An electron in a disc with a magnetic field, a flux line and a Neumann wall: Temple and Lehmann bounds

In effective atomic units, H = ½(−i∇ + A)² acts in the 2D continuum region r < 2, with ∂ψ/∂r = 0 at r = 2. The vector potential A_φ = r + 0.5/r describes a uniform field B = 2 and a line of 0.5 flux quanta at the centre. States go as e^(imφ). The wave function is regular at r = 0. Enclose E, the lowest level with m = 0. Levels are counted within that sector.

Bounds, including intermediate ones, are rounded outwards (lower ones down, upper ones up). Gaps and percentages come from the printed numbers.

If E < ρ ≤ E₂, the second level, then (H − E)(H − ρ) ≥ 0. That gives Temple's E ≥ ⟨H⟩ − variance/(ρ − ⟨H⟩) whenever ⟨H⟩ < ρ. Here ½(m/r + A_φ)² = 0.125/r² + 0.5 + ½r², so the kinetic energy has angular momentum 1/2. Since 0.5 + ½r² ≥ 0.5, and the second level without it is at least 2.649, E₂ ≥ 3.149. Rounding down, take ρ = 3.1.

Put r = 2x and write the radial function as r^(1/2) f(x). On 0 < x < 1,
  Hf = [−x f″ − 2f′ + (4x + 16x³)f]/(8x).
The measure is x² dx, and f needs f′(1) = −½f(1). The first three basis functions are
  f₁ = 5 − x²,  Hf₁ = 13/4 + (19/2)x² − 2x⁴
  f₂ = 9x² − 5x⁴,  Hf₂ = −27/4 + 17x² + (31/2)x⁴ − 10x⁶
  f₃ = 13x⁴ − 9x⁶,  Hf₃ = −(65/2)x² + (215/4)x⁴ + (43/2)x⁶ − 18x⁸
i, j | ⟨fᵢ, fⱼ⟩ | ⟨fᵢ, Hfⱼ⟩ | ⟨Hfᵢ, Hfⱼ⟩
1, 1 | 136/21 | 7373/630 | 1277779/55440
1, 2 | 296/63 | 64963/6930 | 15974807/720720
2, 2 | 296/77 | 829099/90090 | 20171687/720720
1, 3 | 2536/693 | 139751/18018 | 15035063/720720
2, 3 | 456/143 | 152219/18018 | 28753507/942480
3, 3 | 152/55 | 371377/43758 | ≈39.4233516

Alone, f₁ has ⟨H⟩ = 7373/4080 ≈ 1.807 and variance 0.2932. Subtracting 0.2932/1.293 ≈ 0.227 gives E ≥ 1.580.
The 2×2 secular equation ε² − 5.85087ε + 7.03068 ≈ 0 has roots 1.6896 and 4.1614 (rounded up), so E ≤ 1.6896. Lehmann's vector, which maximizes the Temple bound, is near
  f = 7f₁ − 3f₂ = 35 − 34x² + 15x⁴,
  Hf = 43 + (31/2)x² − (121/2)x⁴ + 30x⁶,
with ⟨H⟩ ≈ 1.6984 and variance 0.02826. Subtracting 0.02826/1.402 ≈ 0.0202 gives E ≥ 1.6782.
The 3×3 secular equation ε³ − 15.8456ε² + 64.0200ε − 67.6977 ≈ 0 has roots 1.6866, 3.9206 and 10.239 (rounded up), so E ≤ 1.6866. Lehmann's vector is near
  f = 17f₁ − 11f₂ + 2f₃ = 85 − 116x² + 81x⁴ − 18x⁶,
  Hf = 259/2 − (181/2)x² − 97x⁴ + 153x⁶ − 36x⁸,
with ⟨H⟩ ≈ 1.687048 and variance 0.002474. Subtracting 0.002474/1.413 ≈ 0.001751 gives E ≥ 1.68529.

More polynomials close the gap, which is given relative to Δ = E₂ − E ≈ 2.22:
functions | Ritz upper | Temple with Ritz's vector | Lehmann lower | gap/Δ | seconds
1 | 1.81 | 1.58 | 1.58 | 0.10 | 0.002
2 | 1.690 | 1.672 | 1.678 | 0.0054 | 0.002
3 | 1.6866 | 1.6848 | 1.6853 | 5.9e-4 | 0.003
4 | 1.686416 | 1.686383 | 1.686393 | 1.0e-5 | 0.004
6 | 1.6864141451 | 1.6864141395 | 1.6864141418 | 1.5e-9 | 0.008

The lower bound that each floor gives, with three functions (the last is min Hψ/ψ for a polynomial with one node):
floor | ρ | Lehmann
potential's minimum | 3.149 | 1.68544
local energy | 3.9 | 1.68635
At ρ = 3.1, raising the lower bound from 1.6853 to 1.6864141418 closes 86% of the 3-function gap.

Local-energy bounds on the same level with ∂ψ/∂r = −σψ at r = 2:
σ | lower | upper
0 | 1.6864 | 1.6865
0.5 | 1.8260 | 1.8261
5 | 2.1382 | 2.1383
∞ (ψ = 0) | 2.2648 | 2.2649